Handy–Bessis bounds for the double well x⁶ − 0.25x⁴

A particle on the whole line has H = ½p² + V, with V = x⁶ − 0.25x⁴ and ħ = m = 1. V has local minima of −0.00231 at x ≈ ±0.408; a local maximum of 0 at x = 0. Bound the lowest level, E₀.

Bounds, including derived ones, are rounded outwards (lower ones down, upper ones up). Widths come from the printed numbers.

The lowest state has no node, so μₜ = ∫xᵗψ dx are the moments of a positive measure. For a test function h, (H − E)h = R with
  R = −0.5h″ + (x⁶ − 0.25x⁴ − E)h.
At E = E₀, ∫Rψ dx = 0. Taking h = xᵗ for even t gives
  μₜ₊₆ − 0.25μₜ₊₄ − Eμₜ − 0.5t(t − 1)μₜ₋₂ = 0
With μ₀ = 1, in terms of E, μ₂ and μ₄,
  μ₆ = E + 0.25μ₄
  μ₈ = (16 + 4E + 16Eμ₂ + μ₄)/16
  μ₁₀ = (16 + 4E + 384μ₂ + 16Eμ₂ + μ₄ + 64Eμ₄)/64
  μ₁₂ = (16 + 4E + 256E² + 384μ₂ + 16Eμ₂ + 3841μ₄ + 128Eμ₄)/256
  μ₁₄ = (16 + 29700E + 512E² + 384μ₂ + 16Eμ₂ + 1024E²μ₂ + 11009μ₄ + 192Eμ₄)/1024

Their Hankel matrix must be positive. For instance,
  μ₂μ₆ − μ₄² = Eμ₂ + 0.25μ₂μ₄ − μ₄² ≥ 0
  μ₄μ₈ − μ₆² = −E² + μ₄ − 0.25Eμ₄ + Eμ₂μ₄ ≥ 0
Where that fails, some h has R > 0, which the integral above forbids at E₀. At E = 0.45,
  h = x⁴ − 7x² + 13
  h″ = 12x² − 14
  R = x¹⁰ − 7.25x⁸ + 14.75x⁶ − 3.7x⁴ − 2.85x² + 1.15
R is positive, with minimum 0.18 at x ≈ ±0.655. As h > 0 too, the local energy E + R/h exceeds E, and E₀ > 0.45 (Barta).
At E = 0.8,
  h = x⁶ − 14x⁴ + 63x² − 80
  h″ = 30x⁴ − 168x² + 126
  R = x¹² − 14.25x¹⁰ + 66.5x⁸ − 96.55x⁶ + 16.2x⁴ + 33.6x² + 1
R is positive, with minimum 1.0 at x = 0. Here h changes sign at x ≈ ±1.45. Kept only where h < 0, so that hR < 0, the test function is a trial state of energy below E, so E₀ < 0.8.
The table has the best bounds found as more moments are used, each with an exactly checked h. Diagonalization guides the search for E. The interval's width is relative to the first excitation energy, E₁ − E₀ ≈ 1.80.

moments up to | largest parity block | E₀ | width | seconds
x⁶ | 2 | ≥ −0.01 | — | 0.02
x⁸ | 3 | ≥ −0.01 | — | 0.02
x¹⁰ | 3 | ≥ 0.50 | — | 0.03
x¹² | 4 | [0.56, 0.78] | 0.12 | 0.04
x¹⁴ | 4 | [0.56, 0.661] | 0.056 | 0.03
x¹⁶ | 5 | [0.606, 0.661] | 0.031 | 0.03
x²⁰ | 6 | [0.626, 0.6367] | 0.0059 | 0.04
x²⁴ | 7 | [0.63513, 0.6367] | 8.7×10⁻⁴ | 0.05
x²⁸ | 8 | [0.63536, 0.63557] | 1.2×10⁻⁴ | 0.07
x³² | 9 | [0.635462, 0.635486] | 1.3×10⁻⁵ | 0.09
x⁴⁰ | 11 | [0.63548020, 0.63548082] | 3.4×10⁻⁷ | 0.1

Any positive factor may multiply both the measure and the test function, which changes the recursion. With moments up to x¹², and factors scaled to the diagonalized state's size:

factor | E₀ | width
exp(−0.4x²) | [0.595, 0.83] | 0.13
exp(−x²) | [0.51, 0.69] | 0.10
exp(−2x²) | [0.590, 0.76] | 0.094
exp(−0.3x⁴) | [0.49, 0.70] | 0.12
exp(−0.7x⁴) | ≤ 0.80 | —
exp(−2x⁴) | ≤ 1.09 | —

With the factor exp(−2x²),
  R = −0.5h″ + 4xh′ + (x⁶ − 0.25x⁴ − 8x² + 2 − E)h
  μₜ₊₆ − 0.25μₜ₊₄ − 8μₜ₊₂ + [2(2t + 1) − E]μₜ − 0.5t(t − 1)μₜ₋₂ = 0
At E = 0.57,
  h = x⁶ + 10x⁴ + 15x² + 10.6
  h′ = 6x⁵ + 40x³ + 30x
  h″ = 30x⁴ + 120x² + 30
  R = x¹² + 9.75x¹⁰ + 4.5x⁸ − 47.72x⁶ + 36.65x⁴ − 3.35x² + 0.158
R is positive, with minimum 0.076 at x ≈ ±0.225. Also h > 0, so E₀ > 0.57.
At E = 0.65,
  h = x⁸ − 1.6x⁶ − 4.3x⁴ − 7.8x² − 5.75
  h′ = 8x⁷ − 9.6x⁵ − 17.2x³ − 15.6x
  h″ = 56x⁶ − 48x⁴ − 51.6x² − 15.6
  R = x¹⁴ − 1.85x¹² − 11.9x¹⁰ + 39.425x⁸ − 37.96x⁶ + 13.2325x⁴ − 1.13x² + 0.0375
R is positive, with minimum 0.0094 at x ≈ ±0.234. Here h changes sign at x ≈ ±1.89, so E₀ < 0.65.

moments up to | E₀ with this factor | width | seconds
x⁶ | ≥ −7.45 | — | 0.02
x⁸ | [−1.19, 2.21] | 1.9 | 0.04
x¹⁰ | [0.56, 1.12] | 0.31 | 0.03
x¹² | [0.590, 0.76] | 0.094 | 0.03
x¹⁴ | [0.590, 0.647] | 0.032 | 0.03
x¹⁶ | [0.619, 0.6403] | 0.012 | 0.04
x²⁰ | [0.63499, 0.6372] | 0.0012 | 0.04
x²⁴ | [0.63530, 0.63554] | 1.3×10⁻⁴ | 0.06
x²⁸ | [0.635474, 0.635499] | 1.4×10⁻⁵ | 0.07
x³² | [0.6354789, 0.6354814] | 1.4×10⁻⁶ | 0.09
x⁴⁰ | [0.63548059, 0.63548062] | 1.7×10⁻⁸ | 0.1

Perturbation theory about the oscillator 2x², whose lowest state is exp(−x²), multiplies that state by 1 + h₁ + h₂ + …, with
  h₁ = (15x² − 6x⁴ − 4x⁶)/48
  h₂ = (60525x² + 46350x⁴ + 8400x⁶ + 5520x⁸ + 6144x¹⁰ + 1280x¹²)/368640
Its partial sums, of the terms as rounded, compare with the best bounds on E₀ as follows.

order | energy term | sum | (sum − nearer bound)/(E₁ − E₀)
0 and 1 | 0.6875 | 0.6875 | 0.029
2 | −1345/8192 ≈ −0.1642 | 0.5233 | −0.062
3 | ≈ 0.9666 | 1.4899 | 0.47
4 | ≈ −11.4742 | −9.9843 | −5.9
5 | ≈ 211.1338 | 201.1495 | 110

Let E* be the lowest level for odd states. With test functions x exp(−2x²) h,
  R = −0.5h″ + (4x − x⁻¹)h′ + (x⁶ − 0.25x⁴ − 8x² + 6 − E)h
  μₜ₊₆ − 0.25μₜ₊₄ − 8μₜ₊₂ + [2(2t + 3) − E]μₜ − 0.5t(t + 1)μₜ₋₂ = 0
  μ₆ = −6 + E + 8μ₂ + 0.25μ₄
  μ₈ = (24 + 4E − 192μ₂ + 16Eμ₂ + 129μ₄)/16
  μ₁₀ = (−3048 + 516E + 4544μ₂ + 16Eμ₂ − 1151μ₄ + 64Eμ₄)/64
At E = 2.4,
  h = x¹⁰ − 8x⁸ + 10x⁶ + 19x⁴ + 47x² + 39.2
  h′ = 10x⁹ − 64x⁷ + 60x⁵ + 76x³ + 94x
  h″ = 90x⁸ − 448x⁶ + 300x⁴ + 228x² + 94
  R = x¹⁶ − 8.25x¹⁴ + 4x¹² + 124.1x¹⁰ − 377.55x⁸ + 439.45x⁶ − 223.4x⁴ + 41.6x² + 0.12
R is positive, with minimum 0.12 at x = 0. Also h > 0, so E* > 2.4.
At E = 2.46,
  h = x⁸ − x⁶ − 4.2x⁴ − 9.2x² − 7.76
  h′ = 8x⁷ − 6x⁵ − 16.8x³ − 18.4x
  h″ = 56x⁶ − 30x⁴ − 50.4x² − 18.4
  R = x¹⁴ − 1.25x¹² − 11.95x¹⁰ + 35.39x⁸ − 35.4x⁶ + 14.472x⁴ − 2.088x² + 0.1296
R is positive, with minimum 0.033 at x ≈ ±0.333. Here h changes sign at x ≈ ±1.82, so E* < 2.46.
Moments up to x⁴⁰ put E* in [2.43680732, 2.43680741], and E* − E₀ in [1.80132670, 1.80132682].